Temple and Schur bounds for Cu₂Ni₂ as a butterfly

Sites 1, 2 are Cu²⁺ (s = 1/2); sites 3, 4 are Ni²⁺ (s = 1). H = Σ J Sᵢ·Sⱼ over 5 bonds (model values, cm⁻¹):
J = 70 on 1–4
J = 60 on 1–3, 2–3, 2–4
J = 9 on 1–2
Bound E(S), the lowest energy of total spin S, and find the ground state's spin.

Bounds are rounded outwards (lower ones down, upper ones up), and the squared elements w and the terms of Schur's sum are rounded up. Errors and differences come from the printed numbers.

With S(…) summing spins, H is H₀ = 9 S₁·S₂ + 60 S(1,2)·S(3,4) plus V = 10 S₁·S₄. If S(1,2) and S(3,4) have spins a and b, H₀ has Kambe's levels ε = −25.5 a(a+1) − 30 b(b+1) + 30 S(S+1) − 6.75. Also 10 S₁·S₄ ≥ −10×(1/2)×(1 + 1) = −10.

By Weyl, a sector's nth level is at least its nth ε − 10; ρ is this bound for n = 2. Its first Kambe state has ⟨H⟩ = η ≥ E, where each bond of V adds J × projection factors × the dot product of the groups it joins. V's squared elements w to other states follow from 6j symbols, and only nonzero ones are listed. Temple gives E ≥ η − Σw/(ρ − η) if η < ρ. The Schur complement gives E ≥ L if L < ρ and Σ w/(ε − 10 − L) ≤ η − L.

S = 1, 4 multiplets: (a, b) = (1, 2) at ε = −177.75, (1, 1) at −57.75, (0, 1) at −6.75, (1, 0) at 2.25.
  η = −177.75 + 10×(1/2)×(1/2)×(−3) = −185.25, and ρ = −67.75.
  To (1, 1) at −57.75: w = 10²×5/48 < 10.417
  To (0, 1) at −6.75: w = 10²×5/24 < 20.834
  Temple: E ≥ −185.25 − 31.251/117.5 ≥ −185.516.
  Schur: L = −185.462 works, as 10.417/117.712 + 20.834/168.712 ≤ 0.0885 + 0.12349 = 0.21199 ≤ 0.212.

S = 0, 2 multiplets: (a, b) = (1, 1) at ε = −117.75, (0, 0) at −6.75.
  η = −117.75 + 10×(1/2)×(1/2)×(−2) = −122.75, and ρ = −16.75.
  To (0, 0) at −6.75: w = 10²×1/2 = 50
  Temple: E ≥ −122.75 − 50/106 ≥ −123.222.
  Schur: L = −123.22 works, as 50/106.47 ≤ 0.4697 ≤ 0.47.

Diagonalization certifies −185.445252 ≤ E(1) ≤ −185.445251. Errors from that upper end, relative to η − E ≈ −185.25 + 185.445251 = 0.195251, with Schur and Ritz keeping the lowest Kambe states exactly:
  Weyl: ≥ −187.75 (1180%)
  Temple: ≥ −185.516 (36%)
  1 state: ≥ −185.462 (8.6%), ≤ −185.25 (100%)
  2 states: ≥ −185.4520 (3.5%), ≤ −185.333 (57%)
  3 states: ≥ −185.445253 (<0.01%), ≤ −185.445242 (<0.01%)
Second-order perturbation theory, −185.25 − 10.417/120 − 20.834/171 ≈ −185.459, is too low by 7.0% of η − E.

For other spins Weyl gives E(2) ≥ −67.75 from (1, 2), E(3) ≥ 112.25 from (1, 2). So S = 1 is lowest, by between −123.22 + 185.445251 = 62.225251 and −122.75 + 185.445252 = 62.695252 cm⁻¹.